Random isotopes in a harmonic square brush: the zero-point energy

Atoms of mass 1 on the infinite square brush (a square lattice of A sites, each with one B site hanging from it) have one displacement x each. An A site (1/2 of all) has 4 square bonds and 1 pendant bond, and a B site has 1 pendant bond. A bond costs ½K(x_i − x_j)², with K = 2 (square) and 1 (pendant). Independently, with probability 1/3, each B atom has its mass multiplied by 1/9.
Bound the quantum ground-state energy per atom, e, with ħ = 1.

Bounds and ranges, including those in percent, are rounded outwards (lower ends down, upper ends up). Gaps and other percentages come from the printed bounds.

Let ξ = 1 or 9 be the factor on a B atom's inverse mass, so that ξ_k = ⟨ξᵏ⟩ = 11/3, 83/3, 731/3, 6563/3. With D the force-constant matrix in mass-weighted coordinates, e = ½ tr √D per atom. This is 0.9625168 to 0.9625608 if every ξ = 1, and 1.4496756 to 1.4497032 if every ξ = 9. It is jointly concave in the ξ's and, as a trace norm, jointly convex in their square roots. By Jensen's inequality, the uniform crystal with ξ = 11/3 gives e ≤ 1.183884, and that with ξ = 25/9 = ⟨√ξ⟩² gives e ≥ 1.123470. With Φ the force constants, D has the spectrum of D′ = √Φ M⁻¹ √Φ, which is linear in the ξ's. Raising one ξ lowers D′^(−1/2), and with it the slope of e in any other, so e is also concave in the probability. Two pure domains thus give e ≥ 2/3 × 0.9625168 + 1/3 × 1.4496756 ≥ 1.124903.

At most μ₀ = 1 mode per atom can have ω > 0. The moments μ_k = tr Dᵏ per atom are sums over closed walks on the atoms. Staying has the weight 9/m on A and 1/m on B, and stepping along a bond −K/m. Using one B atom j times brings a factor ξ_j:
μ₁ = 9/2 + ½ξ₁ = 19/3
μ₂ = 97/2 + ξ₁ + ½ξ₂ = 66
μ₃ = 1161/2 + (27/2)ξ₁ + (3/2)ξ₂ + ½ξ₃ = 2380/3
μ₄ = 14913/2 + 194ξ₁ + 19ξ₂ + 2ξ₃ + ½ξ₄ = 30824/3

Now 2e sums ω over the modes, and μ_k sums ω²ᵏ. By Hölder's inequality, e ≤ ½√(μ₀μ₁) ≤ 1.2584 and e ≥ ½√(μ₁³/μ₂) ≥ 0.9809. Polynomials that are nonnegative for ω ≥ 0 and have no odd power beyond ω, summed over the modes, do better:
(ω − 1.5)²(ω − 3.5)²(ω² + 10ω + 30.25) = ω⁶ − 34.25ω⁴ + 576.4375ω² − 1312.5ω + 833.765625 ≥ 0, so 2625e ≤ 833.765625μ₀ + 576.4375μ₁ − 34.25μ₂ + μ₃, or e ≤ 1.1495.
ω(ω − 3)⁴(ω³ + 12ω² + 52.2ω + 86.4) = ω⁸ − 37.8ω⁶ + 567ω⁴ − 5103ω² + 6998.4ω ≥ 0, so 13996.8e ≥ 5103μ₁ − 567μ₂ + 37.8μ₃ − μ₄, or e ≥ 1.0438.

Such polynomials with n double roots need the moments up to μ_2n, and the best roots are Gauss nodes. The moments are exact, from an expansion in the fluctuations of ξ with the listed number of terms.
n | μ_2n/μ_(2n−1) | terms | e ≥ | e ≤ | gap/upper bound | seconds from n − 1 to n
2 | 13.0 | 59 | 1.0576 | 1.1493 | 8.0% | 0.004
3 | 14.2 | 155 | 1.0929 | 1.1305 | 3.3% | 0.004
4 | 15.0 | 363 | 1.1126 | 1.1268 | 1.3% | 0.006
5 | 15.5 | 859 | 1.1201 | 1.1259 | 0.52% | 0.007
6 | 15.9 | 2022 | 1.12276 | 1.12556 | 0.25% | 0.01
8 | 16.3 | 10416 | 1.12406 | 1.12526 | 0.11% | 0.05
10 | 16.5 | 51497 | 1.12443 | 1.12510 | 0.060% | 0.3
12 | 16.7 | 248425 | 1.12467 | 1.12504 | 0.033% | 2
14 | 16.8 | 1178707 | 1.124785 | 1.125010 | 0.020% | 7
15 | 16.9 | 2554934 | 1.124812 | 1.125000 | 0.017% | 18
The moments haven't caught up with the lower bound from uniform crystals, and 1.124903 ≤ e ≤ 1.125000.

The random mixture lies at most 0.0087% above two pure domains. At other probabilities, with n = 14 or the domains for the lower bound:
probability | μ₁ | μ₂ | e ≥ | e ≤ | excess over domains
0.1 | 5.4 | 54.8 | 1.011232 (domains) | 1.011330 | at most 0.0097%
0.25 | 6 | 62 | 1.084306 (domains) | 1.084412 | at most 0.0098%
0.5 | 7 | 74 | 1.206096 (domains) | 1.206201 | at most 0.0087%
0.75 | 8 | 86 | 1.327885 (domains) | 1.327974 | at most 0.0067%
0.9 | 8.6 | 93.2 | 1.400959 (domains) | 1.401029 | at most 0.0050%